Weighted clusters for the spin-1/2 ring-exchange model on the stacked Lieb lattice, J = (1, 1, 0.5), K = 0.1

Spins 1/2 sit on the infinite stacked Lieb lattice (identical layers directly above each other). Its 3D cell has three sites (A, B1, B2), and B1(0,1,0) is B1 shifted by (0,1,0) cells. Each cell's seven bonds form three symmetry classes:
class 1, J₁ = 1: A–B1, A–B1(0,1,0), A–B2, A–B2(1,0,0) (in a layer, making sheets)
class 2, J₂ = 1: A–A(0,0,1) (between layers, making chains)
class 3, J₃ = 0.5: B1–B1(0,0,1), B2–B2(0,0,1) (between layers, making chains)
H = Σ J Sᵢ·Sⱼ + K Σ R counts each bond once, with K = 0.1 and ħ = 1. Each cell has a term R on the rings A–A(0,0,1)–B1(0,0,1)–B1, A–A(0,0,1)–B1(0,1,1)–B1(0,1,0), A–A(0,0,1)–B2(0,0,1)–B2 and A–A(0,0,1)–B2(1,0,1)–B2(1,0,0). It is the cyclic permutation of the four spins plus its inverse. Bound the ground-state energy per site, e.

Bounds are rounded outwards (lower ones down, upper ones up). Unless stated otherwise, gaps and percentages come from the printed numbers.

Let c₁, c₂, c₃ be the means of ⟨S·S⟩ over each class and r that of ⟨R⟩ over the rings. Then e = (4/3)c₁ + (1/3)c₂ + (1/3)c₃ + (2/15)r. One bond has S·S = −3/4, 1/4 at total spin 0, 1, with levels −0.75, 0.25 in classes 1 and 2; −0.375, 0.125 in class 3. R lies between −2 and 2. Term by term, e ≥ −(5/3) × 0.75 − (2/3) × 0.375 − (4/3) × 0.2 > −1.7667.

Any state bounds e from above. These repeat a unit along the given cell vectors, perhaps with commuting or disjoint gates on top, so that interval arithmetic can evaluate them on the infinite lattice.
optimized unit | repeated by | e ≤
six unentangled spins | (1,0,0) (0,1,0) (0,0,2) | −0.5 + 10⁻⁶
one 12-site cluster | (1,0,0) (0,1,2) (0,1,−2) | −0.5697
one 12-site cluster joined by one 4-site, two 3-site and one 2-site gate | (1,1,0) (1,−1,0) (0,0,2) | −0.6046

For Anderson's cluster bound, spread one cell's total couplings, 4 for c₁, 1 for c₂, 1 for c₃ and 0.4 for r, over the matching terms in a cluster, to make an operator W. Averaged over its symmetry copies, ⟨W⟩ = 3e in the ground state, so e ≥ λ/3 for its lowest eigenvalue λ. The weights can be tuned, and other terms added with weights that cancel over equivalent places, since neither changes that average. These are six of 48 clusters tried with tuned weights, each the best trade-off of bound and simplicity in its size range, except IV, picked as a weaker contrast:
I, a square with two of its twelve neighbours: A, B1, B1(0,0,1), A(0,0,1), B2, B2(1,0,0)
II, a class-2 bond with six of its ten neighbours: A, A(0,0,1), B1, B1(0,0,1), B1(0,1,0), B1(0,1,1), B2, B2(1,0,0)
III, A with its six neighbours and four further sites: A, B1, B1(0,1,0), B2, B2(1,0,0), A(0,0,1), A(0,0,−1), B2(0,0,1), B2(0,0,−1), B2(1,0,1), B2(1,0,−1)
IV, a class-2 bond with its ten neighbours: A, A(0,0,1), A(0,0,−1), A(0,0,2), B1, B2, B1(0,1,0), B1(0,0,1), B2(1,0,0), B2(0,0,1), B1(0,1,1), B2(1,0,1)
V, A with its six neighbours and six further sites: A, B1, B1(0,1,0), B2, B2(1,0,0), A(0,0,1), A(0,0,−1), B1(0,0,1), B1(0,0,−1), B2(0,0,1), B2(0,0,−1), B2(1,0,1), B2(1,0,−1)
VI, A with its six neighbours and nine further sites: A, B1, B1(0,1,0), B2, B2(1,0,0), A(0,0,1), A(0,0,−1), B1(0,0,1), B1(0,0,−1), B2(0,0,1), B2(0,0,−1), B2(1,0,1), B2(1,0,−1), A(0,−1,0), B1(0,1,1), B1(0,1,−1)

The table has certified lower bounds on e, with the number of free weights in brackets. The gap is from a row's best bound to the best trial state's energy, relative to 0.6379, that state's depth below the infinite-temperature energy 1/30.
cluster | sites | bonds by class | equal weights | tuned weights | added pair terms | added four-site terms | gap | seconds
I | 6 | 4+1+1 | −0.8334 | −0.7832 (2) | −0.7590 (4) | −0.7585 (5) | 24% | <0.1
II | 8 | 6+1+2 | −0.7468 | −0.7288 (2) | −0.7187 (6) | −0.7154 (25) | 17% | 0.2
III | 11 | 8+2+4 | −0.7477 | −0.6940 (2) | −0.6885 (6) | −0.6815 (29) | 12% | 0.7
IV | 12 | 8+3+4 | −0.7234 | −0.7063 (1) | −0.7046 (2) | −0.6905 (9) | 13% | 0.6
V | 13 | 10+2+6 | −0.7070 | −0.6800 (6) | −0.6708 (19) | not run | 10% | 0.8
VI | 16 | 13+2+8 | −0.6808 | −0.6603 (10) | −0.6503 (33) | not run | 7.2% | 25
On VI, tuned weights close 27% of the gap from −0.6808 and added pair terms 13%. The 11 sites of III beat the 12 of IV by 0.009.

Number the sites of VI from 1 to 16. Each row's terms share its weight evenly.
for | terms | equal weight | mean in a ground state of that W | tuned weight
c₁ | 1–2 | 4/13 | −0.204 | 0.76
c₁ | 1–3 | 4/13 | −0.326 | 0.64
c₁ | 1–4, 1–5 | 8/13 | −0.326 | 1.29
c₁ | 2–14 | 4/13 | −0.624 | 0.15
c₁ | 6–8, 7–9 | 8/13 | −0.382 | 0.31
c₁ | 6–10, 6–12, 7–11, 7–13 | 16/13 | −0.337 | 0.57
c₁ | 6–15, 7–16 | 8/13 | −0.337 | 0.28
c₂ | 1–6, 1–7 | 1 | −0.260 | 1
c₃ | 2–8, 2–9 | 0.25 | −0.202 | 0.35
c₃ | 3–15, 3–16 | 0.25 | −0.347 | 0.22
c₃ | 4–10, 4–11, 5–12, 5–13 | 0.5 | −0.347 | 0.43
r | 1–6–8–2, 7–1–2–9 | 0.1 | −0.216 | 0.11
r | 1–6–15–3, 7–1–3–16 | 0.1 | −0.124 | 0.1
r | 1–6–10–4, 1–6–12–5, 7–1–4–11, 7–1–5–13 | 0.2 | −0.124 | 0.19
Equal weights let c₁ be −0.624 on 2–14 but −0.204 on the equivalent 1–2. Tuning gives these two terms the weights 0.15 and 0.76, and both means become −0.345 in a mixture of the tuned W's lowest states. For total Sᶻ = 0, 1, 2, 3, 4, W's lowest levels are −1.9809, −1.9809, −1.9809, −1.8508, −1.6739, and no other sector goes below the least of them. With these rounded weights, interval Cholesky factorization proves W ≥ −1.9810, so e ≥ −0.6604. The table's −0.6603 comes from a separate certificate, with the weights tuned to seven decimals.

That optimum still tells apart operators that the lattice makes equivalent. Added terms equalize the sets (a), (b) and (c) in turn, each the best of up to four tried, using eleven of the 23 further free weights.
set | added terms | mean just before its turn | weight
(a) | S·S on 1–8, 1–9 | 0.212 | −0.139
(a) | S·S on 1–10, 1–11, 1–12, 1–13 | 0.206 | −0.546
(a) | S·S on 1–15, 1–16 | 0.206 | −0.296
(a) | S·S on 2–6, 2–7 | 0.212 | 0.466
(a) | S·S on 3–6, 3–7 | 0.223 | 0.091
(a) | S·S on 4–6, 4–7, 5–6, 5–7 | 0.223 | 0.157
(a) | S·S on 8–14, 9–14 | 0.237 | 0.267
(b) | S·S on 2–10, 2–11, 2–12, 2–13 | −0.226 | 0.538
(b) | S·S on 3–10, 3–11, 3–12, 3–13 | −0.267 | −0.187
(b) | S·S on 4–8, 4–9, 5–8, 5–9 | −0.250 | −0.154
(b) | S·S on 4–15, 4–16, 5–15, 5–16 | −0.267 | −0.197
(c) | S·S on 2–15, 2–16 | −0.227 | 0.266
(c) | S·S on 3–8, 3–9 | −0.257 | −0.074
(c) | S·S on 4–12, 4–13, 5–10, 5–11 | −0.276 | −0.192
The 14 earlier weights are now 1.055, 0.636, 1.274, 0.364, 0.209, 0.308, 0.154, 1, 0.79, 0.07, 0.14, 0.132, 0.089, 0.179. With this rounding, W ≥ −1.9541, so e ≥ −0.6514, a gain of 0.009. With unrounded weights, the three steps bring 53%, 27% and 20% of the gain. The table's −0.6503 comes from a separate certificate, with all 33 free weights tuned to seven decimals.

The best lower bound is the table's entry for VI with added pair terms, whose certificate isn't printed. So −0.6503 ≤ e ≤ −0.6046, which is 0.1046 to 0.1503 below the unentangled state's −0.5. Diagonalizing 12 sites with periods (1,1,0) (1,0,−2) (1,−1,0) gives an uncertified −0.6718, which the lower bound rules out for the infinite lattice.
uncertified mean | optimum of cluster VI | best trial state | difference × coefficient in e
c₁ | −0.3424 | −0.3304 | 0.0160
c₂ | −0.2380 | −0.2350 | 0.0010
c₃ | −0.3146 | −0.2729 | 0.0139
r | −0.0713 | 0.0389 | 0.0147
The last column adds up to 0.0456, which differs from cluster VI's gap of 0.0457 owing to rounding.

Retuning cluster V, without added terms, at other values of K gives these bounds, beside its uncertified means:
K | e ≥ | c₁ | c₂ | c₃ | r
−0.5 | −1.0718 | −0.20 | −0.24 | −0.34 | 0.91
−0.3 | −0.8661 | −0.28 | −0.29 | −0.42 | 0.66
−0.1 | −0.7264 | −0.33 | −0.29 | −0.41 | 0.39
0.3 | −0.8176 | −0.25 | −0.06 | −0.32 | −0.91
0.5 | −1.1116 | −0.18 | −0.04 | −0.25 | −1.17
0.9 | −1.7531 | −0.14 | −0.06 | −0.25 | −1.22
Used as a trial state at another K, the original ground state has energy e + ((4/3)r)(K − 0.1), which can't be below that row's bound. Since e ≤ −0.6046, K = 0.3 gives r ≥ (−0.8176 + 0.6046)/(4/15) ≥ −0.799 and K = −0.1 gives r ≤ (−0.7264 + 0.6046)/(−4/15) ≤ 0.457.